Is the ground state in a magnetic field rotationally symmetric?

(a) A particle in the plane has H = −∇² − BL + B²r²/4 + v, with L its angular momentum, B = 2 and v = r⁴/4 − 16r². Let E(m) be its lowest energy with L = m. Without a field the ground state has m = 0. Prove or refute that it still has.
(b) As in (a), with B = 4.
(c) As in (a), with B = 6.

Bounds are rounded outwards (lower ones down, upper ones up). Differences and percentages come from the rounded numbers as printed.

(a) For ψ = rᵐe^(imθ)f(r) with m ≥ 0, f is a radial function in 2m + 2 dimensions with V = v + B²r²/4 − mB, and E(−m) = E(m) + 2mB.

For m = 5, V = r⁴/4 − 15r² − 10. Take f = φ = r^(239/4) e^(−9r²/8), so that f′/φ = 239/(4r) − 9r/4. Averaging over the normalized φ², ⟨rⁿ⁺²⟩/⟨rⁿ⟩ = (2n + 263)/9, so ⟨1/r²⟩ = 9/259, ⟨r²⟩ = 263/9 and ⟨r⁴⟩ = 23407/27. Then
  kinetic = ⟨81r²/16 − 2151/8 + 57121/(16r²)⟩ = 2367/16 − 2151/8 + 514089/4144 = 3231/1036
  potential = ⟨r⁴/4 − 15r² − 10⟩ = 23407/108 − 1315/3 − 10 = −25013/108
and E(5) ≤ 3231/1036 − 25013/108 < −228.48.

For m = 0, V = r⁴/4 − 15r². For real W(r), integrating ‖ψ′ + Wψ‖² by parts gives H = A†A + U, with A = d/dr + W and U = V + div W − W², where div W = W′ + W/r (it is enough to treat ψ that vanish near r = 0). As A†A ≥ 0, E(0) ≥ inf U, and a number lies under U if the difference can be written with no negative term. With W = ar², U = (1/4 − a²)r⁴ − 15r² + 3ar, and inf U is largest near a = 0.00913. For W = −r²/50,
  div W = −3r/50 and W² = r⁴/2500
  U = 156r⁴/625 − 15r² − 3r/50
  U + 90849/400 = 156r⁴/625 − 15r² − 3r/50 + 90849/400 = (r − 11/2)²(156r²/625 + 1716r/625 + 51291/6875) + (1311/6875)(r − 11/4)² ≥ 0
so E(0) ≥ −90849/400 > −227.13.

So the claim is false. Uncertified, the levels for m = 0 to 5 are −219.548, −221.514, −223.412, −225.243, −227.005 and −228.700. The proved E(0) − E(5) ≥ −227.13 + 228.48 = 1.35 is 15% of the numerical difference.

(b) For m = 5, V = r⁴/4 − 12r² − 20. Take f = φ = r⁵³ e^(−5r²/4), so that f′/φ = 53/r − 5r/2. Averaging over the normalized φ², ⟨rⁿ⁺²⟩/⟨rⁿ⟩ = (n + 118)/5, so ⟨1/r²⟩ = 5/116, ⟨r²⟩ = 118/5 and ⟨r⁴⟩ = 2832/5. Then
  kinetic = ⟨25r²/4 − 265 + 2809/r²⟩ = 295/2 − 265 + 14045/116 = 415/116
  potential = ⟨r⁴/4 − 12r² − 20⟩ = 708/5 − 1416/5 − 20 = −808/5
and E(5) ≤ 415/116 − 808/5 = −91653/580 < −158.02.

For m = 0, V = r⁴/4 − 12r². With W = ar², U = (1/4 − a²)r⁴ − 12r² + 3ar, and inf U is largest near a = 0.0128. For W = r²/25,
  div W = 3r/25 and W² = r⁴/625
  U = 621r⁴/2500 − 12r² + 3r/25
  U + 145 = 621r⁴/2500 − 12r² + 3r/25 + 145 = r(r − 5)²(621r/2500 + 621/250) + (663/100)(r − 1033/221)² + 3233/22100 ≥ 0
so E(0) ≥ −145.

So the claim is false. Uncertified, the levels for m = 0 to 5 are −139.133, −143.090, −146.962, −150.748, −154.449 and −158.065. The proved E(0) − E(5) ≥ −145 + 158.02 = 13.02 is 69% of the numerical difference.

(c) For m = 5, V = r⁴/4 − 7r² − 30. Take f = φ = r²² e^(−r²), so that f′/φ = 22/r − 2r. Averaging over the normalized φ², ⟨rⁿ⁺²⟩/⟨rⁿ⟩ = (n + 56)/4, so ⟨1/r²⟩ = 2/27, ⟨r²⟩ = 14 and ⟨r⁴⟩ = 203. Then
  kinetic = ⟨4r² − 88 + 484/r²⟩ = 56 − 88 + 968/27 = 104/27
  potential = ⟨r⁴/4 − 7r² − 30⟩ = 203/4 − 98 − 30 = −309/4
and E(5) ≤ 104/27 − 309/4 = −7927/108 < −73.39.

For m = 0, V = r⁴/4 − 7r². With W = ar², U = (1/4 − a²)r⁴ − 7r² + 3ar, and inf U is largest near a = 0.0285. For W = r²/20,
  div W = 3r/20 and W² = r⁴/400
  U = 99r⁴/400 − 7r² + 3r/20
  U + 1224/25 = 99r⁴/400 − 7r² + 3r/20 + 1224/25 = (r − 15/4)²(99r²/400 + 297r/160 + 817/256) + (1/4)(r − 2583/640)² + 567/65536 ≥ 0
so E(0) ≥ −1224/25 = −48.96.

So the claim is false. Uncertified, the levels for m = 0 to 5 are −45.314, −51.238, −57.011, −62.633, −68.107 and −73.436. The proved E(0) − E(5) ≥ −48.96 + 73.39 = 24.43 is 87% of the numerical difference.